Effective mass along ∇z from the ground state's density, in a base-centred orthorhombic lattice with space group Cmcm

In the infinite continuum, H = −∇² + (∇²√ρ)/√ρ has ground state √ρ, where

ρ = 1 + 0.25 C₁ + 0.7 C₂
C₁ = cos x cos y
C₂ = sin 2y sin z

The coordinates are the phases of the reciprocal basis vectors, in which ∇² = ∂x² + 1.5∂y² + 2∂z². For small k along ∇z the lowest band is φ|k|². Bound φ = m/m*, which is also a mean-field condensate's superfluid fraction at this density.

Bounds are rounded outwards (lower ones down, upper ones up). Percentages come from the printed numbers.

For periodic u, the state √ρ exp(iκ(z + u)) has energy κ²J, where J = ⟨ρ|∇(z + u)|²⟩ is a mean over the cell. The best u is exact to order κ², so φ = min J/2. Subdividing the cell proves 0.11 ≤ ρ ≤ 1.89, so φ ≥ 0.11. By Cauchy–Schwarz, any conserved current also gives a lower bound. A uniform one gives φ ≥ 1/⟨1/ρ⟩ ≥ 0.81, and straight streamlines (Leggett) the mean of each line's harmonic mean, φ ≥ 0.85. At fixed z, ρ averages to 1, so no u(z) improves on φ ≤ 1.

Any u has a residual r = ∇·ρ∇(z + u), and correcting it would lower J by exactly ⟨r (−∇·ρ∇)⁻¹ r⟩. Replacing ρ there by its extremes puts the minimum between J − R/0.11 and J − R/1.89, where R = ⟨r (−∇²)⁻¹ r⟩. These five waves are needed, with −∇²f = tf:

wave | t | mean square
f₁ = sin 2y cos z | 8 | 1/4
f₂ = cos x sin y cos z | 4.5 | 1/8
f₃ = sin 2z | 8 | 1/2
f₄ = cos x sin 3y cos z | 16.5 | 1/8
f₅ = cos 4y sin 2z | 32 | 1/4

∇z·∇C₁ = 0 and ∇z·∇C₂ = 2 f₁. So u = 0 has r = 1.4 f₁ and R = 1.4²×(1/4)/8 ≈ 0.06125, giving 0.721 ≤ φ ≤ 0.984, which gains nothing from below. Next vary u in f₁.

−∇·(C₁∇f₁) = (5/2) f₂ + (11/2) f₄
−∇·(C₂∇f₁) = f₃ − 4 f₅

With coefficient c₁, J = 2 − 0.7 c₁ + 2 c₁². Near its minimum, u = 0.17 f₁ has J ≈ 1.9388 and
r = 0.04 f₁ − 0.10625 f₂ − 0.119 f₃ − 0.23375 f₄ + 0.476 f₅.
Then R ≈ 0.00343 (its largest parts being 52% from f₅, 26% from f₃ and 12% from f₄), so 0.953 ≤ φ ≤ 0.969. The best u has the symmetry of ∇z·∇ρ, and all such waves up to a cutoff give:

symmetrized waves in u | J/2 ≤ | φ ≥ | φ ≤ | width/(1 − φ) | time
3 with t ≤ 8 | 0.969 | 0.957 | 0.969 | 36% | 0.1 s
7 with t ≤ 12.5 | 0.969 | 0.957 | 0.969 | 36% | 0.8 ms
16 with t ≤ 24 | 0.9685 | 0.9586 | 0.9679 | 28% | 21 ms
36 with t ≤ 40.5 | 0.9673 | 0.9661 | 0.9673 | 3.6% | 29 ms
83 with t ≤ 70.5 | 0.96718 | 0.96665 | 0.96715 | 1.5% | 47 ms
183 with t ≤ 118 | 0.967104 | 0.967055 | 0.967102 | 0.14% | 60 ms
407 with t ≤ 198 | 0.9670964 | 0.9670899 | 0.9670961 | 0.019% | 75 ms
531 with t ≤ 234 | 0.9670956 | 0.9670934 | 0.9670955 | 0.0064% | 59 ms

So 1.0340240 ≤ m*/m ≤ 1.0340263. Second order in ρ − 1 gives 1 − 0.06125/2, which is provably too high, by about 6.9% of 1 − φ. Along ∇x, φ lies in [0.9933, 0.9934], so that direction is lighter. Along ∇y, φ lies in [0.8849, 0.8850], so that direction is heavier.

Changing the modulation gives:

ρ | second order | certified φ
1 + 0.125 C₁ + 0.35 C₂ | 0.9923 | [0.9922, 0.9923]
1 + 0.7 C₂ | 0.9694 | [0.9677, 0.9678]
1 + 0.25 C₁ | 1 | 1